The ground-state spin of spins 1 on a polyhedron of 16 triangles and 4 quadrilaterals

All 14 sites have spin s = 1. H = Σ J Sᵢ·Sⱼ over 32 bonds:
J = 1 on the path 1–2–…–14, 1–3, 1–8, 1–9, 2–4, 2–5, 2–10, 3–6, 3–7, 4–6, 5–10, 5–12, 6–12, 7–13, 8–13, 8–14, 9–11, 9–14, 11–13, 11–14
Without diagonalizing, which total spin from 0 to 14 has the least energy E(S)? M is the total Sᶻ.

Bounds are rounded outwards (lower ones down, upper ones up). Differences and the percentage come from the printed bounds.

Lieb–Mattis fails on the loop 1–2–3–1, with its 3 antiferromagnetic bonds. A best collinear state turns 2, 3, 5, 6, 8, 9, 11, 13 down and frustrates 2–3, 2–5, 3–6, 5–6, 8–9, 8–13, 9–11, 11–13, for an energy −32 + 2×8 = −16 and |M| = 2.

S(A) sums the spins on the sites A, and a ⊗ b → c gives the sizes of two spins and of their sum. In a coupled state Sᵢ acts as gᵢS(A) (projection theorem), with g = 1 at first. Joining A to B adds the energy K times the product S(A)·S(B), where K = Σ J gᵢgⱼ over the bonds between them:
  Align S(1,4,7,10,12) to 5: g = 1/5.
  Align S(2,6) to 2: g = 1/2.
  Align S(3,5) to 2: g = 1/2.
  Align S(8,11) to 2: g = 1/2.
  Align S(9,13) to 2: g = 1/2.
  S(8,11) with S(9,13), 2 ⊗ 2 → 3: product (12 − 6 − 6)/2 = 0, K = 4×1×(1/2)×(1/2) = 1, energy 0; g scales by 1/2 and 1/2.
  S(8,9,11,13) with S₁₄, 3 ⊗ 1 → 2: product (6 − 12 − 2)/2 = −4, K = 4×1×(1/4) = 1, energy −4; g scales by (12 − 4)/6 = 4/3 and −1/3.
  S(2,6) with S(3,5), 2 ⊗ 2 → 3: product (12 − 6 − 6)/2 = 0, K = 4×1×(1/2)×(1/2) = 1, energy 0; g scales by 1/2 and 1/2.
  S(2,3,5,6) with S(8,9,11,13,14), 3 ⊗ 2 → 5: product (30 − 12 − 6)/2 = 6, K = 0, energy 0; g scales by (12 + 6)/30 = 3/5 and 2/5.
  S(1,4,7,10,12) with S(2,3,5,6,8,9,11,13,14), 5 ⊗ 5 → 0: product (0 − 30 − 30)/2 = −30, K = 12×1×(3/20)×(1/5) + 8×1×(2/15)×(1/5) = 43/75, energy −17.2.
So min E ≤ −4 − 17.2 = −21.2, with S = 0. A matrix-product state certifies E(0) ≤ −22.994. Any sector with a lower bound above that is out.

Split H − 5M into solvable pieces and their symmetry images, whose minima add up to a lower bound. M′ is a piece's own M:
  (1/8) S₂·S(1,4) − (1/4)M′ is least at 1 ⊗ 2 → 1: (1/8)×(−3) − (1/4)×1 = −5/8 [16 images]
  (1/8) S₂·S(1,10) − (1/4)M′ is least at 1 ⊗ 2 → 1: (1/8)×(−3) − (1/4)×1 = −5/8 [8 images]
  (11/32) S(1,2,3)² − (11/8)M′ is least at spin 1: (11/32)×2 − (11/8)×1 = −11/16 [8 images]
  (5/32) S(2,3,4)² − (5/8)M′ is least at spin 1: (5/32)×2 − (5/8)×1 = −5/16 [8 images]
  (1/16) S(1,4)·S(2,3) − (1/8)M′ is least at 2 ⊗ 2 → 1: (1/16)×(−5) − (1/8)×1 = −7/16 [8 images]
Bonds in several pieces get their full J: 11/16 + 2×1/8 + 1/16 = 1 on 1–2; 11/16 + 5/16 = 1 on 2–3; 2×5/16 + 2×1/8 + 2×1/16 = 1 on 2–4 (and bonds equivalent by symmetry). The pieces' fields total 2×11/8 + 8×1/4 + 2×1/8 = 5 on 1, 7, 10, 12; 2×11/8 + 2×5/8 + 3×1/4 + 2×1/8 = 5 on 2, 3, 5, 6, 8, 9, 11, 13; 4×5/8 + 8×1/4 + 4×1/8 = 5 on 4, 14. Subtract the squares' s(s+1) terms, 24. The sum is −16×5/8 − 8×5/8 − 8×11/16 − 8×5/16 − 8×7/16 − 24 = −101/2, so at M = S, E(S) ≥ −101/2 + 5S. That reaches −22.994 at S ≈ 5.50, and excludes S ≥ 6.

A moment bound minimizes ⟨H⟩ requiring only ⟨O†O⟩ ≥ 0 for spin polynomials O of a given degree (at degree 3, scalars and vectors on connected sites), and that S² acts as S(S+1) in the moments used. Optimality adds two facts about a sector's lowest state: ⟨[H, Sᵢ·Sⱼ×Sₖ]⟩ = 0, and ⟨[O, [H, O]]⟩ ≥ 0 for O = Σ c Sᵢ·Sⱼ. Certified bounds on E(S) (costs are for S = 0), with a dash where one wasn't run:
S | multiplets | degree 1 (13 moments, <0.1 s) ≥ | degree 2 (350, 0.4 s) ≥ | + optimality (350, 0.7 s) ≥ | + degree 3 (2947, 16 s) ≥ | trial ≤
0 | 30,537 | −34.001 | −23.908 | −23.747 | −23.210 | −22.994
1 | 83,097 | −33.501 | −23.449 | −23.284 | −22.812 | −22.459
2 | 113,841 | −32.501 | −22.467 | – | – | –
3 | 118,482 | −31.001 | −20.954 | – | – | –
4 | 102,102 | −29.001 | −18.897 | – | – | –
5 | 75,075 | −26.501 | −16.279 | – | – | –
The spins not listed are already excluded.

Degree 1 removes none; degree 2 removes S = 2 to 5; optimality removes none; degree 3 removes S = 1. E(0) is enclosed to 0.216 (0.94% of 22.994). So the ground state has S = 0, and not the collinear 2. The lowest level of another spin lies between −22.812 + 22.994 = 0.182 and −22.459 + 23.21 = 0.751 higher. In H − hM, no higher spin crosses before h = 0.182.

Uncertified, symmetrized ⟨Sᵢ·Sⱼ⟩ at S = 0 in the last relaxation (trial state in brackets), for one bond of each symmetry class: −0.96 (−0.95) on 1–2, −0.05 (−0.03) on 2–3, −0.93 (−0.94) on 2–4.